29 free fermions in a polyomino of 15 squares

A B C · ·
D E F · ·
G H I J ·
K L M N O

A to O are unit squares. Spinless fermions fill the lowest 29 levels λₙ of the continuum −∇² in their union, which has hard walls. Bound each level and the total energy. Which level is sin πx sin πy?

Bounds are rounded outwards (lower ones down, upper ones up). Gaps and percentages come from the printed bounds.

With area 15, the Li–Yau bound on the sum is 2π×29²/15 ≥ 352.2. Cutting the region into rectangles, and freeing each side that isn't entirely wall, lowers every level. A rectangle's levels are π² times the sum of (half-waves/length)² along x and y:

piece | size | hard on | levels/π²
ABCDEFGHIKLM | 3×4 | left, bottom, top | (1/6)² + (1/4)² = 13/144; (1/6)² + (1/2)² = 5/18; (1/2)² + (1/4)² = 5/16; (1/2)² + (1/2)² = 1/2; (1/6)² + (3/4)² = 85/144; (5/6)² + (1/4)² = 109/144; (1/2)² + (3/4)² = 13/16; (5/6)² + (1/2)² = 17/18; (1/6)² + 1 = 37/36; (1/2)² + 1 = 5/4; (5/6)² + (3/4)² = 181/144; (7/6)² + (1/4)² = 205/144; (1/6)² + (5/4)² = 229/144; (7/6)² + (1/2)² = 29/18; (5/6)² + 1 = 61/36; (1/2)² + (5/4)² = 29/16; (7/6)² + (3/4)² = 277/144; (5/6)² + (5/4)² = 325/144; (1/6)² + (3/2)² = 41/18; (3/2)² + (1/4)² = 37/16; (7/6)² + 1 = 85/36; (1/2)² + (3/2)² = 5/2; (3/2)² + (1/2)² = 5/2; too high: (3/2)² + (3/4)² = 45/16
J | 1×1 | right, top | (1/2)² + (1/2)² = 1/2; (1/2)² + (3/2)² = 5/2; (3/2)² + (1/2)² = 5/2; too high: (3/2)² + (3/2)² = 9/2
NO | 2×1 | right, bottom | (1/4)² + (1/2)² = 5/16; (3/4)² + (1/2)² = 13/16; (5/4)² + (1/2)² = 29/16; (1/4)² + (3/2)² = 37/16; too high: (3/4)² + (3/2)² = 45/16

Hard partitions raise every level:

piece | size | levels/π²
ABCDEFGHIKLM | 3×4 | (1/3)² + (1/4)² = 25/144; (1/3)² + (1/2)² = 13/36; (2/3)² + (1/4)² = 73/144; (1/3)² + (3/4)² = 97/144; (2/3)² + (1/2)² = 25/36; (2/3)² + (3/4)² = 145/144; 1 + (1/4)² = 17/16; (1/3)² + 1 = 10/9; 1 + (1/2)² = 5/4; (2/3)² + 1 = 13/9; 1 + (3/4)² = 25/16; (1/3)² + (5/4)² = 241/144; (4/3)² + (1/4)² = 265/144; 1 + 1 = 2; (2/3)² + (5/4)² = 289/144; (4/3)² + (1/2)² = 73/36; (4/3)² + (3/4)² = 337/144; (1/3)² + (3/2)² = 85/36; 1 + (5/4)² = 41/16; (2/3)² + (3/2)² = 97/36; (4/3)² + 1 = 25/9; (5/3)² + (1/4)² = 409/144; (5/3)² + (1/2)² = 109/36; (1/3)² + (7/4)² = 457/144; 1 + (3/2)² = 13/4; too high: (4/3)² + (5/4)² = 481/144
J | 1×1 | 1 + 1 = 2; too high: 1 + 2² = 5
NO | 2×1 | (1/2)² + 1 = 5/4; 1 + 1 = 2; (3/2)² + 1 = 13/4; too high: (1/2)² + 2² = 17/4

Crouzeix–Raviart levels μₙ on triangles of diameter at most h give 1/λₙ ≤ 1/μₙ + (0.1893h)² (Liu). This proves λ₃₅ ≥ 35.6, which lets the Lehmann–Goerisch method turn 34 piecewise polynomial Ritz functions into lower bounds. Level by level, there are four lower bounds and two upper ones:

n | ≥ cut | ≥ enclosing 5×4 box | ≥ Liu | ≥ Lehmann | ≤ Ritz | ≤ partitioned
1 | 0.89 | 1.01 | 1.57 | 1.57725 | 1.57726 | 1.72
2 | 2.74 | 2.19 | 3.22 | 3.23171 | 3.23173 | 3.57
3 | 3.08 | 2.86 | 4.16 | 4.17857 | 4.17859 | 5.01
4 | 3.08 | 4.04 | 5.65 | 5.66841 | 5.66842 | 6.65
5 | 4.93 | 4.16 | 6.58 | 6.60434 | 6.60435 | 6.86
6 | 4.93 | 5.94 | 7.36 | 7.39569 | 7.39570 | 9.94
7 | 5.82 | 6.02 | 9.36 | 9.41754 | 9.41756 | 10.49
8 | 7.47 | 6.93 | 10.03 | 10.08938 | 10.08940 | 10.97
9 | 8.01 | 7.13 | 10.80 | 10.85560 | 10.85561 | 12.34
10 | 8.01 | 8.78 | 11.60 | 11.67343 | 11.67345 | 12.34
11 | 9.32 | 9.10 | 12.48 | 12.54962 | 12.54963 | 14.26
12 | 10.14 | 10.26 | 13.65 | 13.73745 | 13.73747 | 15.43
13 | 12.33 | 10.48 | 14.58 | 14.66336 | 14.66338 | 16.52
14 | 12.40 | 11.44 | 16.20 | 16.31422 | 16.31423 | 18.17
15 | 14.05 | 11.86 | 16.57 | 16.68881 | 16.68884 | 19.74
16 | 15.69 | 12.33 | 17.11 | 17.25726 | 17.25728 | 19.74
17 | 15.90 | 13.42 | 18.99 | 19.15880 | 19.15883 | 19.74
18 | 16.72 | 14.82 | 19.44 | 19.60564 | 19.60569 | 19.81
19 | 17.88 | 15.42 | 19.60 | 19.73920 | 19.73921 | 20.02
20 | 17.88 | 15.81 | 21.68 | 21.87926 | 21.87934 | 23.10
21 | 18.98 | 16.18 | 22.77 | 23.02515 | 23.02521 | 23.31
22 | 22.27 | 16.67 | 23.62 | 23.89717 | 23.89732 | 25.30
23 | 22.48 | 17.00 | 23.91 | 24.14545 | 24.14558 | 26.60
24 | 22.82 | 18.97 | 25.04 | 25.29127 | 25.29149 | 27.42
25 | 22.82 | 19.73 | 25.89 | 26.15329 | 26.15362 | 28.04
26 | 23.30 | 19.76 | 27.03 | 27.32374 | 27.32415 | 29.89
27 | 24.67 | 19.96 | 27.95 | 28.30714 | 28.30760 | 31.33
28 | 24.67 | 21.73 | 28.98 | 29.33705 | 29.33768 | 32.08
29 | 24.67 | 21.81 | 30.80 | 31.26220 | 31.26290 | 32.08

Below, bracketing sums the cut and partitioned columns, and the finer Liu row and the last row sum theirs. The other rows are separate runs. Rows with a polynomial degree use Lehmann–Goerisch and Ritz, on meshes that are plain or graded towards the re-entrant corners. Liu's totals are compared with the last upper bound.

method | size | total ≥ | total ≤ | gap/upper | time
bracketing | 3 and 3 pieces | 397 | 523 | 24% | –
Liu, h = 0.35 | 684 edges | 421.8 | – | 12% | 0.2 s
Liu, h = 0.088 | 11376 edges | 476.6 | – | 0.92% | 3.2 s
degree 2 | 205 functions | no bound, as Ritz value 34 is 36.95 | 500.2 | – | 30 ms
degree 3 | 487 functions | 476.4 | 482.2 | 1.2% | 0.1 s
degree 3, graded | 691 functions | 477.5 | 481.9 | 0.91% | 0.1 s
degree 5, graded | 2571 functions | 481.0280 | 481.0316 | 0.00075% | 0.4 s

The function sin πx sin πy vanishes on every grid line, so 2π² = 19.739… is an exact level. Only the enclosure of λ₁₉ contains it, so it is that level, and simple. It has 15 nodal domains, where Courant's theorem allows 19.